Order of two Bloch levels at Γ in a face-centred cubic lattice with space group Fd3̄m

A particle in the infinite continuum has H = −∇² + V, with

V = 0.8 C₁ − 0.2 C₂
C₁ = sin(x + y) sin z + cos(x − y) cos z
C₂ = cos(3x + y + z) + cos(3x + y − z) + cos(3x − y + z) − cos(3x − y − z) + cyclic

Lengths are in units of a/2π and energies of (2πħ/a)²/2m, for a cube of side a. Reciprocal vectors G = (h, j, l) have integer entries that are all even or all odd, and |G|² = h² + j² + l².

At Bloch vector k = (0, 0, 0), sector A is even under (x, y, z) → (x + π/2, −y, z + π/2) and (y, x, z), and odd under (x + π/2, y + π/2, −z). Sector B is even under (z, y, x) and (−y + π/2, −x + π/2, z), and odd under (−x, y + π/2, z + π/2). Bound their lowest levels, E_A and E_B, and Δ = E_B − E_A. “+ cyclic” adds the two images, under x → y → z → x, of all the terms before it in its sum.

Bounds are rounded outwards (lower ones down, upper ones up). Percentages, and bounds on Δ for this V, come from the printed numbers.

Term by term V ≥ −(0.8×2 + 0.2×12) = −4, and subdividing the cell proves V ≥ v = −2.83.

Sector A has symmetrized waves of kinetic energy 3, 8, 11, …, of which 16 are needed.

function | kinetic energy t | mean square
f₁ = sin(x + y) cos z − cos(x − y) sin z | 3 | 1/2
f₂ = sin 2x cos 2z + sin 2y cos 2z | 8 | 1/2
f₃ = cos(3x + y) sin z + sin(3x − y) cos z + cos(x + 3y) sin z − sin(x − 3y) cos z | 11 | 1
f₄ = sin(x + y) cos 3z + cos(x − y) sin 3z | 11 | 1/2
f₅ = cos 2x cos 2y sin 2z | 12 | 1/8
f₆ = sin 4z | 16 | 1/2
f₇ = sin(3x + 3y) cos z + cos(3x − 3y) sin z | 19 | 1/2
f₈ = cos(3x + y) sin 3z − sin(3x − y) cos 3z + cos(x + 3y) sin 3z + sin(x − 3y) cos 3z | 19 | 1
f₉ = sin 4x cos 2y + cos 2x sin 4y | 20 | 1/2
f₁₀ = cos 4x sin 2y cos 2z + sin 2x cos 4y cos 2z | 24 | 1/4
f₁₁ = sin 2x sin 2y sin 4z | 24 | 1/8
f₁₂ = sin(5x + y) cos z − cos(5x − y) sin z + sin(x + 5y) cos z − cos(x − 5y) sin z | 27 | 1
f₁₃ = sin(3x + 3y) cos 3z − cos(3x − 3y) sin 3z | 27 | 1/2
f₁₄ = sin(x + y) cos 5z − cos(x − y) sin 5z | 27 | 1/2
f₁₅ = sin(5x + y) cos 3z + cos(5x − y) sin 3z + sin(x + 5y) cos 3z + cos(x − 5y) sin 3z | 35 | 1
f₁₆ = cos(3x + y) sin 5z + sin(3x − y) cos 5z + cos(x + 3y) sin 5z − sin(x − 3y) cos 5z | 35 | 1

C₁f₁ = (1/2) f₂ − (1/2) f₅
C₂f₁ = −f₅ − f₆ + f₉ + f₁₀ − f₁₁
Vf₁ = 0.4 f₂ − 0.2 f₅ + 0.2 f₆ − 0.2 f₉ − 0.2 f₁₀ + 0.2 f₁₁
C₁f₂ = (1/2) f₁ + (1/4) f₃ + (1/2) f₄ − (1/4) f₈
C₂f₂ = −f₄ + f₇ + (1/2) f₈ + (1/2) f₁₂ + f₁₃ + f₁₄ + (1/2) f₁₅ + (1/2) f₁₆
Vf₂ = 0.4 f₁ + 0.2 f₃ + 0.6 f₄ − 0.2 f₇ − 0.3 f₈ − 0.1 f₁₂ − 0.2 f₁₃ − 0.2 f₁₄ − 0.1 f₁₅ − 0.1 f₁₆

So f₁ has energy θ = 3, and squared couplings (after normalization) w₂ = 0.4² = 0.16, w₅ = 0.2²/4 = 0.01, w₆ = 0.2² = 0.04, w₉ = 0.2² = 0.04, w₁₀ = 0.2²/2 = 0.02 and w₁₁ = 0.2²/4 = 0.01. Orthogonal to f₁ and f₂, H ≥ t + v ≥ 11 − 2.83 = 8.17. So E = 2.9575 is a lower bound if the Schur complement of H − E on f₁ and f₂ is nonnegative. Each other function lowers that by at most the product of its couplings over t + v − E, which leaves 1/2 × [[a, b], [b, c]], with
a = 0.0425 − 0.01/6.2125 − 0.04/10.2125 − 0.04/14.2125 − 0.03/18.2125 ≥ 0.03251
c = 5.0425 − 0.44/5.2125 − 0.22/13.2125 − 0.1/21.2125 − 0.04/29.2125 ≥ 4.93535
b = 0.4
As a > 0 and ac ≥ b², E_A ≥ 2.9575. From above, f₁ + u f₂ has energy (3 + 0.8 u + 8 u²)/(1 + u²), and u = −0.079 gives E_A ≤ 2.9683.

Sector B starts at t = 3, 4, 11, …, of which eight are needed.

function | t | mean square
g₁ = sin(x + y) cos z + cos(x − y) sin z | 3 | 1/2
g₂ = sin 2x + sin 2y + sin 2z | 4 | 3/2
g₃ = sin(3x + y + z) − sin(3x + y − z) − sin(3x − y + z) − sin(3x − y − z) + cyclic | 11 | 6
g₄ = sin 2x sin 2y sin 2z | 12 | 1/8
g₅ = sin(3x + 3y + z) + sin(3x + 3y − z) − sin(3x − 3y + z) + sin(3x − 3y − z) + cyclic | 19 | 6
g₆ = cos 4x sin 2y + cos 4x sin 2z + cyclic | 20 | 3/2
g₇ = sin 4x cos 2y cos 2z + cyclic | 24 | 3/8
g₈ = sin(5x + y + z) + sin(5x + y − z) + sin(5x − y + z) − sin(5x − y − z) + cyclic | 27 | 6

C₁g₁ = (1/2) g₂ + (1/2) g₄
C₂g₁ = −g₂ − 3 g₄ + g₆ + g₇
Vg₁ = 0.6 g₂ + g₄ − 0.2 g₆ − 0.2 g₇
C₁g₂ = (3/2) g₁ − (1/4) g₃
C₂g₂ = −3 g₁ + g₃ + g₅ + (1/2) g₈
Vg₂ = 1.8 g₁ − 0.4 g₃ − 0.2 g₅ − 0.1 g₈

Here θ = 3, and w₂ = 0.6²×3 = 1.08, w₄ = 1²/4 = 0.25, w₆ = 0.2²×3 = 0.12 and w₇ = 0.2²×(3/4) = 0.03. Keeping g₁ and g₂, with E = 2.27 below 11 − 2.83:
a = 0.73 − 0.25/6.9 − 0.12/14.9 − 0.03/18.9 ≥ 0.684
c = 5.19 − 1.92/5.9 − 0.48/13.9 − 0.12/21.9 ≥ 4.824
b = 1.8
As a > 0 and ac ≥ b², E_B ≥ 2.27. From above, g₁ + u g₂ has energy (3 + 3.6 u + 12 u²)/(1 + 3 u²), and u = −0.36 gives E_B ≤ 2.35.

So far −0.6983 ≤ Δ ≤ −0.6075, which already puts B lower. Now let P project on a sector's n functions of least kinetic energy, listed above or not. Ritz's upper bound ignores the rest. Schur's lower bound keeps the couplings to them, but lowers V to −2.83 among them. Aronszajn's lowers W = V + 2.83 ≥ 0 to WP(PWP)⁻¹PW, and also bounds the second level, which Temple's inequality needs.

sector | n | Ritz (upper) | Schur | Aronszajn | Temple | (upper − best lower)/splitting | time
A | 1 | 3.000 | 2.918 | 2.921 | 2.877 | 12% | 4 ms
A | 4 | 2.968 | 2.957 | 2.957 | 2.942 | 1.6% | 4 ms
A | 9 | 2.9612 | 2.9593 | 2.9594 | 2.9545 | 0.27% | 5 ms
A | 20 | 2.9596249 | 2.9596225 | 2.9596225 | 2.9596058 | 0.00036% | 5 ms
B | 1 | 3.00 | 0.69 | 1.00 | −0.07 | 300% | 4 ms
B | 3 | 2.326 | 2.282 | 2.285 | 2.149 | 6.1% | 4 ms
B | 7 | 2.29300 | 2.29219 | 2.29220 | 2.28515 | 0.12% | 5 ms
B | 17 | 2.29228097 | 2.29228004 | 2.29228004 | 2.29226045 | 0.00014% | 5 ms

Hence −0.66734486 ≤ Δ ≤ −0.66734153, and B is lower. Among all the levels at this k (uncertified), E_A is shared by bands 7 to 9 and E_B is band 2.

First-order perturbation theory gives Δ = 0, missing the splitting. Second order gives 3 − 0.16/5 − 0.01/9 − 0.04/13 − 0.04/17 − 0.03/21 ≈ 2.96003 for A, which is provably too high, by about 0.061% of |Δ|. For B it gives 3 − 1.08/1 − 0.25/9 − 0.12/17 − 0.03/21 ≈ 1.88373, which is provably too low, by about 61% of |Δ|.

By Hellmann–Feynman, ⟨C⟩ is a level's slope in that term's amplitude. Every term has mean 0 in f₁ and g₁. The means in the converged states are uncertified, and the last column is proved.

term | mean in state A | in state B | Δ without the term
C₁ | −0.09 | −0.84 | [−0.121, −0.120]
C₂ | 0.06 | 1.93 | [−0.326, −0.325]